Is there a gap in a qubit chain with the move 011 ↔ 110?

Each site of an infinite chain has the states |0⟩, |1⟩, and H = Σhᵢ, where hᵢ acts on 3 consecutive sites as 2P₁ + P₂, with orthogonal projectors on
P₁: 3|011⟩ + |110⟩
P₂: the span of |010⟩, |100⟩, |101⟩
Bound Δ, the infimum of the positive spectrum over all finite defects and domain walls between zero-energy states.

All bounds are rounded outwards (lower ones down, upper ones up). The percentage width comes from the printed bounds, as does the percentage after “at least”, which is rounded down.

The moves conserve the count N(1). Up to period 3, the repeating patterns on which no term acts are 0 and 1.

Upper bounds. H maps a finite defect in such patterns only to other shapes and positions of it, and any positive level among these is at least Δ (z is the Bloch phase per step, tried at ±1). A search of hundreds of defects for low levels gave these examples:
- …000 1 000… cannot move. On it H = 2.
- …111 0 111… only hops, in steps of 2. On it 5H = 15 + 3z + 3z⁻¹. At z = −1 this is 9/5.
- …111 000… reaches more than 1000 shapes. Keeping 3, 10, 40, 200, 1000 of them, always adding the narrowest neighbour (widths up to 4, 7, 10, 13, 17), and minimizing ⟨H²⟩/⟨H⟩, which ignores zero modes, gives Δ ≤ 1.094, 1.07493, 1.07478, 1.07478, 1.07478.

On 4 sites, h₁+h₂ splits the strings on which it acts into connected classes:
0010 (and 2 more with this spectrum): 1
0011 0110 1100: [[9,3,0], [3,10,3], [0,3,6]]/5, characteristic polynomial 25x³ − 125x² + 186x − 81, eigenvalues 0.783, 1.55, 2.66
0100 (and 2 more with this spectrum): 2
0111 1101: [[9,3], [3,6]]/5, characteristic polynomial 5x² − 15x + 9, eigenvalues (15 − 3√5)/10, (15 + 3√5)/10
1011 1110: [[14,3], [3,1]]/5, characteristic polynomial 5x² − 15x + 1, eigenvalues (15 − √205)/10, (15 + √205)/10

On 5 sites, h₁+h₂+h₃ has these classes:
00010 (and 2 more with this spectrum): 1
00011 00110 01100 11000: [[9,3,0,0], [3,10,3,0], [0,3,15,3], [0,0,3,6]]/5, characteristic polynomial 25x⁴ − 200x³ + 552x² − 621x + 243, eigenvalues 0.954, 1.27, 2.32, 3.45
00100 (and 4 more with this spectrum): 2
00111 01101 11001: [[9,3,0], [3,15,3], [0,3,6]]/5, characteristic polynomial 25x³ − 150x² + 261x − 135, eigenvalues 0.974, 1.64, 3.39
01010 (and 2 more with this spectrum): 3
01011 01110 11010: [[19,3,0], [3,10,3], [0,3,11]]/5, eigenvalues 7/5, 13/5, 4
01111 11011 11110: [[9,3,0], [3,15,3], [0,3,1]]/5, characteristic polynomial 25x³ − 125x² + 141x − 9, eigenvalues 0.0679, 1.59, 3.35
10011 10110 11100: [[14,3,0], [3,15,3], [0,3,6]]/5, eigenvalues 1, 12/5, 18/5
10111 11101: [[14,3], [3,6]]/5, eigenvalues 1, 3

A short certificate, checked exactly, is M = 0.75{h₁,h₂} + 0.25{h₂,h₃} + {h₁,h₃} + ΣᵢΣ_P aᵢ(P) g(P) Pᵢ ≥ 0, where h = Σg(P) P:
projector | g | a₁, a₂, a₃ | g − Σa
P₁ | 2 | 0.6, 0.15, 0.62 | 0.63
P₂ | 1 | 0.01, 0.2, 0.16 | 0.63
The anticommutators have total weight 1 at each distance up to 2, as in H², and farther terms commute and have products ≥ 0. So the translates of M add up to at most H² − 0.63H, and Δ ≥ 0.63. On each class of connected states on which a term acts, M is
00010: 4/25
00011 00110 01100 11000: [[558,321,45,0], [321,287,540,135], [45,540,2755,750], [0,135,750,310]]/500, eigenvalues 0.00887, 0.197, 1.45, 6.16
00100 (and 1 more with this spectrum): 43/50
00111 01101 11001: [[27,105,27], [105,551,150], [27,150,62]]/100, eigenvalues 0.0649, 0.201, 6.13
01000 (and 1 more with this spectrum): 171/100
01010 (and 2 more with this spectrum): 437/100
01011 01110 11010: [[3663,1101,180], [1101,962,765], [180,765,840]]/500, eigenvalues 0.0255, 2.68, 8.23
01111 11011 11110: [[540,945,180], [945,1678,321], [180,321,62]]/500, eigenvalues 0.000959, 0.0124, 4.55
10000 (and 1 more with this spectrum): 1/100
10010: 217/100
10011 10110 11100: [[2363,921,45], [921,1842,360], [45,360,145]]/500, eigenvalues 0.123, 2.41, 6.16
10111 11101: [[298,69], [69,29]]/100, characteristic polynomial 10000x² − 32700x + 3881, eigenvalues 0.123, 3.15

Lower bounds. Let εₘ be the least nonzero level of m consecutive terms with open ends. Terms more than 2 apart commute, so their products are ≥ 0, and ‖h‖ ≤ 2. Squaring the block and adding its translates, as Knabe did, then gives Δ ≥ (mεₘ − 2² × 2)/(m − 2), which no length below makes positive. More flexibly, a semidefinite program makes Σᵢⱼhᵢhⱼ/(m − |i − j|) − γΣhᵢ/m + Y⊗1 − 1⊗Y ≥ 0 on the block, where Y acts on the excited states of m − 1 terms, within each class of strings that they connect. Over all translates Y cancels and only distant products are missing, so H² ≥ γH and Δ ≥ γ.
m | largest matrix | εₘ ≥ | in the class of | unknowns in Y | γ | seconds
3 | 4 | 0.0678 | 01111 | 18 | 0.963 | 0.04
4 | 6 | 0.0712 | 101111 | 48 | 1.063 | 0.08
5 | 10 | 0.0712 | 0111111 | 125 | 1.0695 | 0.2
6 | 15 | 0.0714 | 10111111 | 328 | 1.07430 | 0.3
7 | 21 | 0.0714 | 011111111 | 875 | 1.07454 | 0.8
8 | 35 | 0.0714 | 1011111111 | 2376 | 1.07475 | 3
9 | 56 | 0.0714 | 01111111111 | – | not run | 0.2

What mattered at m = 7. Each version of that inequality is limited by a worst block state (uncertified), whose products at distance 0, 1, … add up to about the best γ, in units of its energy. With Y = 0 it has ≈0, ≈0, <1, 2, 2, 59, 37% of its energy on successive terms, whereas Y forces equal shares.
version | % of its energy in the leading parts of h | products by distance | γ
Y = 0 | P₂: 61, P₁: 39 | 1.395, −1.403, −0.162, ≈0, ≈0, ≈0, ≈0 | none
no products beyond distance 2 | P₂: 99, P₁: 1 | 1.008, 0.018, −0.062 | 0.964
full | P₂: 97, P₁: 3 | 1.027, 0.051, −0.091, 0.078, 0.006, 0.004, 0.0002 | 1.07454

So 1.07475 ≤ Δ ≤ 1.07478, a width of 0.0028% of the upper bound. The level ε₉ ≤ 0.0715, with ≈0, ≈0, ≈0, <1, <1, 3, 2, 61, 34% of its energy on successive terms, lies at least 93% below Δ: the ends put it inside the bulk gap.